Carrying a lower bound's operators from one geometry to the next: 5 electrons in 4 orbitals of F···Cl···BeH with Cl 1.63 Å from F and 4.16 Å from Be

The reacting complex F···Cl···BeH, with Cl 1.63 Å from F and 4.16 Å from Be, in a straight line. We keep 5 electrons in 4 atom-centred combinations of ROHF/6-31G orbitals of the doublet, and freeze the other 26. They are 1 = py(F), 2 = p(Cl→F), 3 = sp(F→Cl), 4 = sp(Be).

Let a_p and b_p remove an up and a down electron from orbital p, and E_pq = a_p†a_q + b_p†b_q. Then H = Σ h_pq E_pq + ½ Σ (pq|rs) (E_pq E_rs − δ_qr E_ps) is defined by these rounded integrals, with h_pq = h_qp and (pq|rs) = (qp|rs) = (rs|pq). Any others are set to zero. That can drop small repulsion integrals, apart from their mean field, which we add to h. With that and the rounding, this H is only a model of the active space. Energies are in millihartree.
h11 = −3019, h22 = −1892, h33 = −3294, h44 = −768, h23 = −319, h24 = 3, h34 = 1
(11|11) = 918, (11|22) = 358, (11|33) = 854, (11|44) = 104, (22|22) = 590, (22|33) = 419, (22|44) = 152, (33|33) = 1025, (33|44) = 108, (44|44) = 414
(12|12) = 4, (13|13) = 61, (23|23) = 14
(11|23) = −7, (11|24) = 5, (11|34) = −3, (22|23) = 27, (22|24) = 7, (33|23) = 2, (33|24) = 6, (33|34) = −4, (44|23) = −3, (44|34) = −2
(12|13) = 2

E₀ is the lowest energy of this finite-basis H for N↑ = 3 up and N↓ = 2 down electrons. Write u_p = a_p†a_p and d_p = b_p†b_p for the occupations. ⟨H⟩ is linear in the moments, the expectation values of normal-ordered products, which make up the reduced density matrices (RDMs). As H is real, we can take the state to be real, so that a product and its adjoint have the same moment. Minimizing ⟨H⟩ over all values of the moments that meet a chosen set of necessary conditions is a semidefinite program, and gives a lower bound (the variational 2-RDM method, or bootstrap).

The N-representability conditions that we impose are:
- Sum rules: ⟨(N↑ − 3)X⟩ = ⟨(N↓ − 2)X⟩ = 0, where X is 1, a_p†a_q or b_p†b_q.
- Box bounds: a product of occupations has a moment between 0 and 1, and any other moment is within ±0.5.
- ⟨A†A⟩ ≥ 0 for each single operator A that is a product of one or two creators or annihilators.
- The square O†O has ⟨O†O⟩ ≥ 0 for every real combination O of the operators in a chosen basis, so that their moment matrix ⟨A†B⟩ is positive semidefinite. It has a block for each way of changing N↑ and N↓: a†a (with b†b and 1), a†b, b†a, aa, ba, bb, a†a†, a†b†, b†b†, a, b, a† and b†. Complete blocks give the P (pair), Q (hole pair) and G (particle–hole) conditions.

This H is small enough to diagonalize, so we do that first. To make a trial state, we take the main kets of the exact lowest state, and optimize and round their amplitudes. This trial state, which we don't normalize, gives an upper bound. In its kets, pq creates the singlet pair a_p†b_q† + a_q†b_p†, pp creates a_p†b_p†, and a lone p creates a_p†.
ψ = 100|11 33 4⟩ + 91|11 23 4⟩ + 46|11 22 4⟩ − 10|11 33 2⟩ + 9|11 22 3⟩ − 3|22 33 4⟩
Its energy is U ≈ −8342.320, and its correlation energy, counted from the determinant of its most occupied natural orbitals, is 24. The orbitals hold 2.00, 0.73, 1.28 and 0.99 electrons. By the gap we mean U minus the lower bound, and by a gain or loss a rise or fall of the lower bound. We also solve with complete blocks beforehand, and use that bound and E₀ to judge our progress and decide when to stop.

We start with these operators in the basis:
Complete blocks: aa, ba, a†a†
The bound is then −8714.

At each step we look for single operators or small groups that would rule out the current minimizer, and shortlist them, mainly by cheap estimates that use ψ. We try each candidate by solving again, and keep the one that raises the bound most per operator. Those that we show or work through are picked afterwards: the winner, and a sample that favours large gains and violations. Choices are made before rounding, and ties or very near ties are broken arbitrarily. Gains, losses and computed bounds follow from the rounded gaps, so a very small gain or loss shows as zero. Moments, matrix entries, weights and other diagnostics are each rounded from unrounded values, so they can disagree in the last digits, or show as zero when small. Numbers are computed in floating point unless they are called proved. Proved bounds are rounded outwards, and the windows between them come from the printed numbers, as do percentages. By the minimizer we mean the optimal moments, taken near their analytic centre if they aren't unique.

The dual solution is a certificate: it writes ⟨H⟩ as the bound plus nonnegative terms, such as weighted squares. A term's slack is its value in ψ, so the slacks add up to the gap and show where the bound, or ψ, falls short. In a tight certificate, an operator's square can therefore have a large weight only if the operator nearly annihilates ψ. A certificate's split into squares isn't unique, so squares that we quote in different places can come from different splits. If a square averages to −v at the minimizer, forcing it up to zero should raise the bound by about kv²/2, where k is its stiffness. A new operator often gains more than that, since it allows other squares too. One extra solve gives the stiffness of every square: 1/k = gᵀ(∇²Φ)⁻¹g, where g is the gradient of that average with respect to the independent moments, and Φ = −μ Σ log det is the interior-point solver's barrier, summed over the blocks and scalar inequalities, at the central path's point with μ = gap/200.

Step 1. The gap is 372. We try 22 candidates, and show 9.
Slack in each block or other part of the certificate, leaving out any that rounds to zero: box bounds 47, single operators 109, aa 10, ba 206.
Terms with most slack, taking at most one from each block: the square of b1a1 + 0.51 b3a3 + 0.09 b2a2 + 0.06 b2a3 + … with weight 113 has 128; the square of a2†b1 with weight 58 has 37.
The off-diagonal moments that lower the minimizer's energy most, relative to ψ, are ⟨a1†b3†b1a3⟩ = −0.48 (0.00 in ψ; coefficient 122 in ⟨H⟩, counting every term with this moment), ⟨a1†b1†b3a3⟩ = −0.40 (0.00 in ψ; coefficient 122 in ⟨H⟩), ⟨b2†b3⟩ = 0.5 (0.46 in ψ; coefficient −638 in ⟨H⟩) and ⟨d2a2†a3⟩ = −0.11 (0.15 in ψ; coefficient 54 in ⟨H⟩).
add | lowest eigenvector of the enlarged matrix | eigenvalue −v | eigenvector's square in ψ | k | kv²/2 | gain
a2†a1, a3†a1 | 0.8 a3†a1 + 0.6 a2†a1 | −0.28 | 0.017 | 4300 | 169 | 80
a2†a1, a3†a1, b3†b1 | 0.6 a3†a1 + 0.6 b3†b1 + 0.5 a2†a1 | −0.77 | 0.13 | 720 | 213 | 116
a1†b1, a3†b3 | 0.8 a3†b3 − 0.6 a1†b1 | −0.31 | 0.18 | 1800 | 86 | 36
a2†b1, a3†b1, a4†b1 | 0.6 a2†b1 + 0.6 a3†b1 + 0.5 a4†b1 | −0.79 | 0.049 | 66 | 21 | 31
b2†a4, b3†a4 | 0.8 b3†a4 + 0.6 b2†a4 | −0.35 | 0.017 | 1300 | 80 | 40
a1†b3†, a3†b1† | 0.7 a1†b3† + 0.7 a3†b1† | −0.48 | 0 | 2600 | 300 | 63
a2†b2†, a2†b3† | 0.7 a2†b2† + 0.7 a2†b3† | −0.46 | 0.001 | 630 | 67 | 58
a2†b2†, a3†b2† | 0.7 a2†b2† + 0.7 a3†b2† | −0.55 | 0.004 | 510 | 77 | 60
a2†, a3† | 0.8 a3† + 0.6 a2† | −0.28 | 0.017 | 4300 | 169 | 80
We keep a2†a1 and a3†a1. The operator a2†a1 + 1.3 a3†a1 puts an electron into the bonding combination of p(Cl→F) and sp(F→Cl), φ2 + 1.3φ3 (where φ_p is orbital p), which already holds 0.98 up electrons. So its square averages to only 0.045 in ψ, against 0.63 for a2†a1 alone. The new certificate has a2†a1 in the square of a3†a1 + 0.77 a2†a1, with weight 300.

In tables, O combines the new operators, and perhaps some already in the basis, so that its square has a negative average at the minimizer.

Steps 2 to 17, showing only what we keep:
step | gap | add | O | ⟨O†O⟩ | in ψ | gain
2 | 292.2 | b1†b3 | a3†a1 + 0.9 b1†b3 + 0.8 a2†a1 | −1.1 | 0.03 | 44.3
3 | 247.9 | b3†b1 | b3†b1 + 0.8 a2†a1 + 0.8 a3†a1 | −1.3 | 0.41 | 37.9
4 | 210.0 | a2†b2†, a2†b3† | a2†b2† + a2†b3† | −1.0 | <0.01 | 85.5
5 | 124.5 | a3†b3† | a3†b3† + 0.7 a2†b3† | −0.27 | 0.011 | 33.2
6 | 91.3 | a1†b1† | a1†b1† − 0.8 a2†b2† − 0.7 a2†b3† | −0.87 | 0.013 | 26.9
7 | 64.4 | a3†b2† | a1†b1† + 0.6 a3†b2† | −0.23 | 0.11 | 16.9
8 | 47.5 | a1†a3 | a1†a3 + 0.6 b1†b3 | −0.21 | <0.001 | 11.2
9 | 36.3 | a4†b2† | a4†b2† + 0.7 a2†b3† | −0.33 | 0.10 | 9.2
10 | 27.12 | a4†b3† | a4†b3† + 0.6 a2†b2† | −0.18 | 0.090 | 8.11
11 | 19.01 | b2†b1 | b2†b1 + b3†b1 + 0.7 a3†a1 | −0.48 | 0.25 | 3.34
12 | 15.67 | a4†b4† | a4†b2† − a4†b4† | −0.22 | 0.010 | 3.04
13 | 12.63 | b1†b4 | b1†b3 + b1†b4 | −0.82 | <0.001 | 2.44
14 | 10.19 | a2†b1, a4†b1 | a4†b1 − 0.3 a2†b1 | −0.070 | 0.025 | 5.80
15 | 4.39 | b1†b2 | b1†b2 + b1†b4 | −1.0 | <0.01 | 1.07
16 | 3.32 | a2†a3, u3, b2†b3, d3 | u3 − d3 + 0.9 a2†a3 − 0.9 b2†b3 | −0.073 | 0.0001 | 2.72
17 | 0.604 | a2†b4† | a3†b3† − 0.9 a4†b4† + 0.5 a3†b2† + 0.2 a2†b4† | −0.021 | 0.0077 | 0.327

With 23 operators added, the gap is 0.277. We stop here, and accept this gap against the 0.028 that complete blocks would leave. We try removing each operator in turn, and drop 11 that add little. We keep these, with a gap of 0.279:
Block a†a: a1†a3, a2†a1, a2†a3, a3†a1, u3, b1†b2, b1†b3, b1†b4, b2†b1, b2†b3, b3†b1, d3
Block a†b: a2†b1, a4†b1
Block ba: all but b4a1 and b1a4
Block a†a†: a2†a3†, a2†a4†, a3†a4†
Block a†b†: all but a1†b2†, a1†b3†, a1†b4†, a2†b1†, a3†b1†, a3†b4† and a4†b1†

The sum-of-squares certificate for the conditions that we chose, rounded to rational numbers and verified in exact arithmetic, proves E₀ ≥ −8342.599. These are some of its main squares:
weight | operator | slack
1066 | a3†b3† + 0.22 a3†b2† + 0.21 a2†b3† + 0.09 a1†b1† + … | 0.012
230 | a2†b2† + 0.58 a3†b2† + 0.52 a2†b3† − 0.05 a4†b4† + … | 0.008
178 | d3 − u3 + 0.92 b2†b3 − 0.91 a2†a3 | 0.004
117 | b2a2 + 0.75 b3a3 − 0.72 b2a3 − 0.6 b3a2 + … | 0.019
The operator a3†b2† + 1.3 a3†b3† puts an electron into the bonding combination of p(Cl→F) and sp(F→Cl), φ2 + 1.3φ3, which already holds 0.98 down electrons. So its square averages to only 0.034 in ψ, against 0.29 for a3†b2† alone.
The operator a2†b2† + 1.3 a3†b2† puts an electron into the bonding combination of p(Cl→F) and sp(F→Cl), φ2 + 1.3φ3, which already holds 0.98 up electrons. So its square averages to only 0.012 in ψ, against 0.35 for a2†b2† alone.
The operator b2a2 − 0.7 b3a2 takes an electron from the antibonding combination of p(Cl→F) and sp(F→Cl), φ2 − 0.7φ3, which holds only 0.018 down electrons. So its square averages to only 0.011 in ψ, against 0.076 for b2a2 alone.

With the trial state, we have proved −8342.599 ≤ E₀ ≤ −8342.320, a window of 0.279, or 1.2% of ψ's correlation energy. Our earlier diagonalization gave E₀ ≈ −8342.348, so the lower bound is off by 0.251 and the upper by 0.028.

The next geometry: 5 electrons in 4 orbitals of F···Cl···BeH with Cl 2.00 Å from F and 2.39 Å from Be. The orbitals are now 1 = py(F), 2 = p(Cl→Be), 3 = pz(F), 4 = sp(Be→Cl). We number each geometry's orbitals to match the last as well as we can, by their names, integrals and mean-field density, and carry each operator over by those numbers. H now has these integrals:
h11 = −2820, h22 = −1721, h33 = −2846, h44 = −1033, h23 = 90, h24 = −145, h34 = 33
(11|11) = 917, (11|22) = 254, (11|33) = 829, (11|44) = 142, (22|22) = 599, (22|33) = 277, (22|44) = 310, (33|33) = 926, (33|44) = 148, (44|44) = 458
(13|13) = 46, (23|23) = 3, (24|24) = 7
(11|23) = 20, (11|24) = −8, (11|34) = −14, (22|23) = −9, (22|24) = −5, (22|34) = 4, (33|23) = 22, (33|24) = −9, (33|34) = −17, (44|23) = −6, (44|24) = 17, (44|34) = 5

As before, we first diagonalize H, solve with complete blocks, and make a trial state:
ψ = 500|11 22 3⟩ + 311|11 24 3⟩ + 153|11 33 2⟩ + 128|11 44 3⟩ + 117|11 33 4⟩ − 74|11 23 4⟩ + 58|11 22 4⟩ − 18|11 44 2⟩
Its energy is U ≈ −7517.378, and its correlation energy, counted from the determinant of its most occupied natural orbitals, is 14.2. The orbitals hold 2.00, 1.40, 1.06 and 0.54 electrons.

With the same 40 operators, the bound is −7582.0 and the gap is 64.6. This is what removing some of them would lose, for the last H and for this one:
operator | loss before | loss now
b1†b2 | 1.046 | 1.3
b1†b4 | 3.99 | 6.9
d3 | 3.10 | 1.6
a2†b1 | 0.030 | 0.0
b2a1 | 0.458 | 0.4
b3a1 | 0.361 | 2.1
b2a3 | 10.40 | 13.8
a2†a3† | 3.61 | 18.1
a3†b2† | 29.9 | 17.5
a4†b3† | 1.662 | 27.9

Step 1. The gap is 64.6. We try 29 candidates, and show 9.
Terms with most slack: the square of b1a2 + 0.98 b1a3 + 0.52 b3a1 + 0.24 b2a1 with weight 11 has 17; the square of b2†b1 − 0.55 b3†b1 − 0.46 a3†a1 − 0.11 b1†b4 + … with weight 51 has 16.
(a) The minimizer has ⟨d2b3†b4⟩ = −0.35 (0.00 in ψ; coefficient 8 in ⟨H⟩), ⟨b3†b4⟩ = 0.14 (−0.11 in ψ; coefficient 66 in ⟨H⟩), ⟨d3⟩ = 0.44, ⟨d4⟩ = 0.41, ⟨d2d3⟩ = 0.17 and ⟨d2d4⟩ = 0. For O = b2†b3 − 0.9 b2†b4,
⟨O†O⟩ = [⟨d3⟩ − ⟨d2d3⟩] + 0.81[⟨d4⟩ − ⟨d2d4⟩] − 1.8[⟨b3†b4⟩ − ⟨d2b3†b4⟩] = 0.27 + 0.33 − 0.88 = −0.28, against 0.45 in ψ.
Adding b2†b4 would give the enlarged matrix the lowest eigenvalue −0.26, whose eigenvector's square has stiffness 270, which suggests a gain of 9.1. It gains 7.9.
(b) The minimizer has ⟨d1b3†b4⟩ = 0.49 (−0.11 in ψ; coefficient −28 in ⟨H⟩). For A = a1†a2, B = b1†b4 and C = b1†b3,
⟨A†A⟩ = ⟨u2⟩ − ⟨u1u2⟩ = 0.024
⟨A†B⟩ = ⟨a1†b4†b1a2⟩ = 0, ⟨B†B⟩ = ⟨d4⟩ − ⟨d1d4⟩ = 0.277
⟨A†C⟩ = ⟨a1†b3†b1a2⟩ = −0.055, ⟨B†C⟩ = ⟨b3†b4⟩ − ⟨d1b3†b4⟩ = −0.350, ⟨C†C⟩ = ⟨d3⟩ − ⟨d1d3⟩ = 0.44
So O = A + B + 0.9C has ⟨O†O⟩ = −0.072, against 0 in ψ.
Adding a1†a2 would give eigenvalue −0.027 and stiffness 5.2, so we expect less than 0.1. It gains 0.1.
(c) The minimizer has ⟨d4a2†a3⟩ = 0.32 (0.00 in ψ; coefficient −12 in ⟨H⟩), ⟨a2†a3⟩ = −0.16 (−0.06 in ψ; coefficient 180 in ⟨H⟩), ⟨u2⟩ = 0.76, ⟨u3⟩ = 0.88, ⟨u2d4⟩ = 0.35 and ⟨u3d4⟩ = 0.41. For O = a3†b4† − 0.9 a2†b4†,
⟨O†O⟩ = [1 − ⟨u3⟩ − ⟨d4⟩ + ⟨u3d4⟩] + 0.81[1 − ⟨u2⟩ − ⟨d4⟩ + ⟨u2d4⟩] − 1.8[⟨d4a2†a3⟩ − ⟨a2†a3⟩] = 0.12 + 0.15 − 0.86 = −0.59, against 0.15 in ψ.
Adding a3†b4† would give eigenvalue −0.53 and stiffness 94, so we expect 13. It gains 17.4.
Gains from other candidates: u1 → 0.4; u4 → 0.5; b4†b1 → 0.4; b4a1 → 3.0; b2b1, b3b1 and b4b1 → 22.7; b2†b3†, b2†b4† and b3†b4† → 22.7.
We keep a3†b4†, which puts a pair into pz(F) and sp(Be→Cl).

Step 2. The gap is 47.2. We try 25 candidates.
Slack by part: box bounds 7.7, single operators 5.7, a†a 27.0, ba 2.0, a†b† 4.8.
Terms with most slack: the square of b2†b1 − 0.61 b3†b1 − 0.41 a3†a1 − 0.15 b1†b4 + … with weight 51 has 18; 8.0(0.5 − ⟨d1b3†b4⟩) has 5.
Off the diagonal, the energy is lowered most by ⟨a2†a3⟩ = −0.16 (−0.06 in ψ; coefficient 180 in ⟨H⟩), ⟨d1b3†b4⟩ = 0.5 (−0.11 in ψ; coefficient −28 in ⟨H⟩) and ⟨a1†b3†b1a3⟩ = −0.13 (0.00 in ψ; coefficient 92 in ⟨H⟩).
As a check, we then solve for each operator not yet in block a†a, with these gains: the constant → 1.9; u1 → 0.5; a1†a2 → 0.7; a1†a4 → 0.0; u2 → 0.0; a2†a4 → 0.1; a3†a2 → 0.0; a3†a4 → 0.0; a4†a1 → 1.9; a4†a2 → 0.0; a4†a3 → 1.8; u4 → 0.6; d1 → 0.0; d2 → 0.0; b2†b4 → 11.9; b3†b2 → 0.2; b3†b4 → 0.1; b4†b1 → 0.6; b4†b2 → 0.8; b4†b3 → 0.6; d4 → 0.4.
And for each not yet in block ba: b4a1 → 2.6; b1a4 → 0.0.
The best of these is also the best of our candidates. We keep b2†b4, which moves an electron from sp(Be→Cl) to p(Cl→Be). The new certificate has b2†b4 in the square of b2†b3 − 0.59 a2†a3 + 0.52 u3 − 0.38 b2†b4 + …, with weight 40, and its cross terms with b2†b4 supply −16 of the coefficient −18 of ⟨u3b2†b4⟩ in ⟨H⟩.

Step 3. The gap is 35.3. We try 27 candidates, and show 9.
Off the diagonal, the energy is lowered most by ⟨a2†a3⟩ = −0.15 (−0.06 in ψ; coefficient 180 in ⟨H⟩), ⟨a1†b3†b1a3⟩ = −0.12 (0.00 in ψ; coefficient 92 in ⟨H⟩), ⟨b2†b3⟩ = −0.27 (−0.23 in ψ; coefficient 180 in ⟨H⟩) and ⟨d3a2†a3⟩ = −0.13 (−0.02 in ψ; coefficient 44 in ⟨H⟩).
add | eigenvector | −v | in ψ | k | kv²/2 | gain
a1†a2 | 0.8 a1†a2 + 0.5 b1†b3 + 0.4 a1†a3 + 0.1 b1†b2 + … | −0.10 | 0 | 92 | 0.5 | 1.0
b4†b1 | 0.9 b2†b1 − 0.4 b3†b1 + 0.2 b4†b1 − 0.09 a3†a1 + … | −0.027 | 0.085 | 510 | 0.2 | 0.6
b4†b2 | 0.7 b2†b3 − 0.4 a2†a3 + 0.4 u3 − 0.1 b4†b2 + … | −0.0052 | 0.033 | 14000 | 0.2 | 0.3
d4 | 0.6 b2†b3 − 0.5 d4 + 0.4 u3 − 0.3 b2†b4 + … | −0.083 | 0.029 | 700 | 2.4 | 3.1
b2b1, b3b1 | 0.9 b3b1 + 0.5 b2b1 | −0.16 | 0.026 | 410 | 5.2 | 7.0
b2b1, b3b1, b4b1 | 0.8 b3b1 + 0.5 b2b1 − 0.3 b4b1 | −0.21 | 0.006 | 490 | 11 | 12.6
a1†b3†, a2†b1† | 0.8 a1†b3† + 0.6 a2†b1† | −0.17 | 0 | 130 | 1.9 | 1.2
a1†b3†, a3†b1† | 0.7 a1†b3† + 0.7 a3†b1† | −0.12 | 0 | 1300 | 9.4 | 5.6
b2†b3†, b2†b4†, b3†b4† | 0.8 b2†b4† − 0.5 b3†b4† + 0.3 b2†b3† | −0.21 | 0.006 | 490 | 11 | 12.6
We keep b2b1, b3b1 and b4b1. The operator b2b1 − 1.9 b4b1 takes an electron from the antibonding combination of p(Cl→Be) and sp(Be→Cl), φ2 − 1.9φ4, which holds only 0.011 down electrons. So its square averages to only 0.052 in ψ, against 0.72 for b2b1 alone. The new certificate has b2b1 in the square of b3b1 + 0.26 b2b1 − 0.17 b4b1, with weight 122, and its cross terms with b2b1 supply −11 of the coefficient −16 of ⟨d1b2†b4⟩ in ⟨H⟩.

Step 4. The gap is 22.66. We try 26 candidates, and show 11.
Slack by part: single operators 0.1, a†a 13.9, a†b 0.6, ba 2.1, bb 2.6, a†b† 3.4.
Terms with most slack: the square of a3†a1 − 0.75 a2†a1 − 0.52 a1†a3 + 0.18 b2†b1 + … with weight 52 has 6; the square of b3b1 + 0.26 b2b1 − 0.17 b4b1 with weight 124 has 2.6.
(a) The minimizer has ⟨u1a2†a3⟩ = −0.190 (−0.06 in ψ; coefficient 40 in ⟨H⟩), ⟨u1⟩ = 0.963 (1.00 in ψ), ⟨u1a3†a4⟩ = 0.00 (0.08 in ψ; coefficient −28 in ⟨H⟩), ⟨u1u2⟩ = 0.67, ⟨u1u3⟩ = 0.84, ⟨u1u4⟩ = 0.41 and ⟨u1a2†a4⟩ = 0.33. For O = a2†a1 − a3†a1 + 0.5 a4†a1,
⟨O†O⟩ = [⟨u1⟩ − ⟨u1u2⟩] + [⟨u1⟩ − ⟨u1u3⟩] + 0.25[⟨u1⟩ − ⟨u1u4⟩] + 2⟨u1a2†a3⟩ − ⟨u1a2†a4⟩ + ⟨u1a3†a4⟩ = 0.293 + 0.123 + 0.138 − 0.380 − 0.330 + 0.000 = −0.156, against 0.016 in ψ.
Adding a4†a1 would give eigenvalue −0.084 and stiffness 13, so we expect 0.05. It gains 3.60.
(b) The minimizer has ⟨u3d4⟩ = 0.35 (0.20 in ψ), ⟨u3⟩ = 0.88 (0.98 in ψ), ⟨d2a2†a3⟩ = −0.14 (−0.04 in ψ; coefficient −18 in ⟨H⟩), ⟨d2⟩ = 0.63, ⟨d4⟩ = 0.35, ⟨u2u3⟩ = 0.59, ⟨u3d2⟩ = 0.63, ⟨d2d4⟩ = 0 and ⟨d4a2†a3⟩ = −0.11. For O = u3 − d2 − d4 − 0.6 a2†a3,
⟨O†O⟩ = ⟨u3⟩ + ⟨d2⟩ + ⟨d4⟩ + 0.36[⟨u3⟩ − ⟨u2u3⟩] − 2⟨u3d2⟩ − 2⟨u3d4⟩ + 2⟨d2d4⟩ + 1.2⟨d2a2†a3⟩ + 1.2⟨d4a2†a3⟩ = 1.96 (diagonal) − 2.26 (cross terms) = −0.30, against 0.14 in ψ.
Adding d2 and d4 would give eigenvalue −0.12 and stiffness 920, so we expect 6.6. They gain 11.54, and separately they gain 0.95 and 0.99.
Gains from other candidates: the constant → 2.65; u1 → 3.39; a1†a2 → 2.07; a3†a4, d2 and d4 → 14.87; b3†b4 → 1.74; a3†b1 → 2.09; a1†b3† and a3†b1† → 7.03; a2†b1† and a3†b1† → 9.74; b1†b2† and b1†b3† → 8.08.
We keep d2 and d4. To see why d2 and u3 go together, note that d2|11 22 3⟩ = u3|11 22 3⟩. So this ket of ψ is annihilated by d2 − u3. Its square averages to 0.28 in ψ, against 0.72 for d2 alone. The new certificate has d2 in the square of d2 − 0.83 u3 + 0.75 d4 − 0.19 b2†b4 + …, with weight 141, and its cross terms with d2 supply −53 of the coefficient −290 of ⟨b2†b4⟩ in ⟨H⟩.

Steps 5 and 6, showing only what we keep:
step | gap | add | O | ⟨O†O⟩ | in ψ | gain
5 | 11.12 | b3†b2 | u3 − d2 − 0.9 d4 + 0.4 b3†b2 − 0.2 a2†a3 | −0.054 | 0.0093 | 8.60
6 | 2.522 | a1†b3†, a3†b1† | a1†b3† + a3†b1† | −0.076 | 0 | 0.863

With 10 operators added, the gap is 1.659. We stop here to keep the program small. We try removing each operator in turn, and drop 15 that add little. We keep these, with a gap of 1.681:
Block a†a: a2†a3, u3, b1†b2, b1†b4, d2, b2†b3, b3†b2, d4
Block ba: all but b1a1, b2a1, b3a1, b4a1, b1a2, b1a3 and b1a4
Block bb: b2b1, b3b1, b4b1
Block a†a†: a2†a3†, a2†a4†, a3†a4†
Block a†b†: all but a1†b2†, a1†b4†, a2†b1† and a4†b1†

The sum-of-squares certificate for the conditions that we chose, rounded to rational numbers and verified in exact arithmetic, proves E₀ ≥ −7519.060. These are some of its main squares:
weight | operator | slack
395 | a2†b2† + 0.27 a4†b2† − 0.21 a3†b2† + 0.15 a2†b4† + … | 0.25
273 | d2 − 0.92 u3 + 0.92 d4 − 0.29 b3†b2 + … | 0.02
129 | b2a4 − 0.82 b2a2 − 0.28 b3a3 − 0.15 b2a3 + … | 0.06
92 | b4a2 − 0.66 b2a2 − 0.14 b3a4 − 0.12 b2a3 + … | 0.01
Note that a2†b2†|11 44 3⟩ = −a4†b2†|11 24 3⟩. These kets have amplitudes 128 and 311 in ψ, so they cancel in a2†b2† + 0.41 a4†b2†. Its square averages to 0.0053 in ψ, against 0.054 for a2†b2† alone.

With the trial state, we have proved −7519.060 ≤ E₀ ≤ −7517.378, a window of 1.682, or 12% of ψ's correlation energy. Our earlier diagonalization gave E₀ ≈ −7517.396, so the lower bound is off by 1.664 and the upper by 0.018.

The next geometry: 5 electrons in 4 orbitals of F···Cl···BeH with Cl 2.28 Å from F and 2.21 Å from Be. The orbitals are now 1 = py(F), 2 = sp(Cl→Be), 3 = pz(F), 4 = sp(Be→Cl). H now has these integrals:
h11 = −2756, h22 = −1740, h33 = −2785, h44 = −1078, h23 = 55, h24 = −218, h34 = 25
(11|11) = 920, (11|22) = 212, (11|33) = 836, (11|44) = 137, (22|22) = 653, (22|33) = 226, (22|44) = 342, (33|33) = 939, (33|44) = 142, (44|44) = 455
(13|13) = 46, (24|24) = 9
(11|23) = 13, (11|24) = −9, (11|34) = −12, (22|23) = −5, (22|24) = 9, (22|34) = 2, (33|23) = 15, (33|24) = −10, (33|34) = −14, (44|23) = −2, (44|24) = 25, (44|34) = 6

As before, we first diagonalize H, solve with complete blocks, and make a trial state:
ψ = 500|11 22 3⟩ + 329|11 24 3⟩ + 147|11 44 3⟩ + 70|11 33 2⟩ + 46|11 33 4⟩ + 29|11 22 4⟩ − 17|11 23 4⟩ − 12|11 44 2⟩
Its energy is U ≈ −7607.679, and its correlation energy, counted from the determinant of its most occupied natural orbitals, is 7.6. The orbitals hold 2.00, 1.45, 1.01 and 0.54 electrons.

With the same 35 operators, the bound is −7607.962 and the gap is 0.283. This is what removing some of them would lose, for the last H and for this one:
operator | loss before | loss now
u3 | 24.21 | 4.03
d2 | 24.71 | 4.03
b4a2 | 3.21 | 2.662
b2a3 | 2.10 | 0.815
a2†a3† | 15.32 | 13.18
a4†b4† | 57.8 | 51.9

We add nothing here, and accept this gap against the 0.006 that complete blocks would leave. We try removing each operator in turn, but drop none.

The sum-of-squares certificate for the conditions that we chose, rounded to rational numbers and verified in exact arithmetic, proves E₀ ≥ −7607.962. These are some of its main squares:
weight | operator | slack
295 | d2 − 0.98 u3 + 0.98 d4 − 0.14 b3†b2 + … | 0.003
246 | b2a4 − 0.63 b2a2 − 0.11 b4a2 − 0.11 b3a3 + … | 0.003
225 | a4†b2† + 0.64 a4†b4† + 0.11 a3†b3† + 0.1 a2†b3† + … | 0.021
151 | b4a2 − 0.67 b2a2 − 0.05 b3a4 − 0.04 b3a2 + … | 0.003

With the trial state, we have proved −7607.962 ≤ E₀ ≤ −7607.679, a window of 0.283, or 3.7% of ψ's correlation energy. Our earlier diagonalization gave E₀ ≈ −7607.685, so the lower bound is off by 0.277 and the upper by 0.006.

Here is a summary, with the gap that each H has if we give it the final basis, or complete blocks:
Cl–F minus Cl–Be in Å | gap at first | added | dropped | kept | gap then | with the final basis | with complete blocks
−2.53 | 372 | 23 | 11 | 40 | 0.279 | 8.71 | 0.028
−0.39 | 64.6 | 10 | 15 | 35 | 1.681 | 1.681 | 0.018
0.07 | 0.283 | 0 | 0 | 35 | 0.283 | 0.283 | 0.006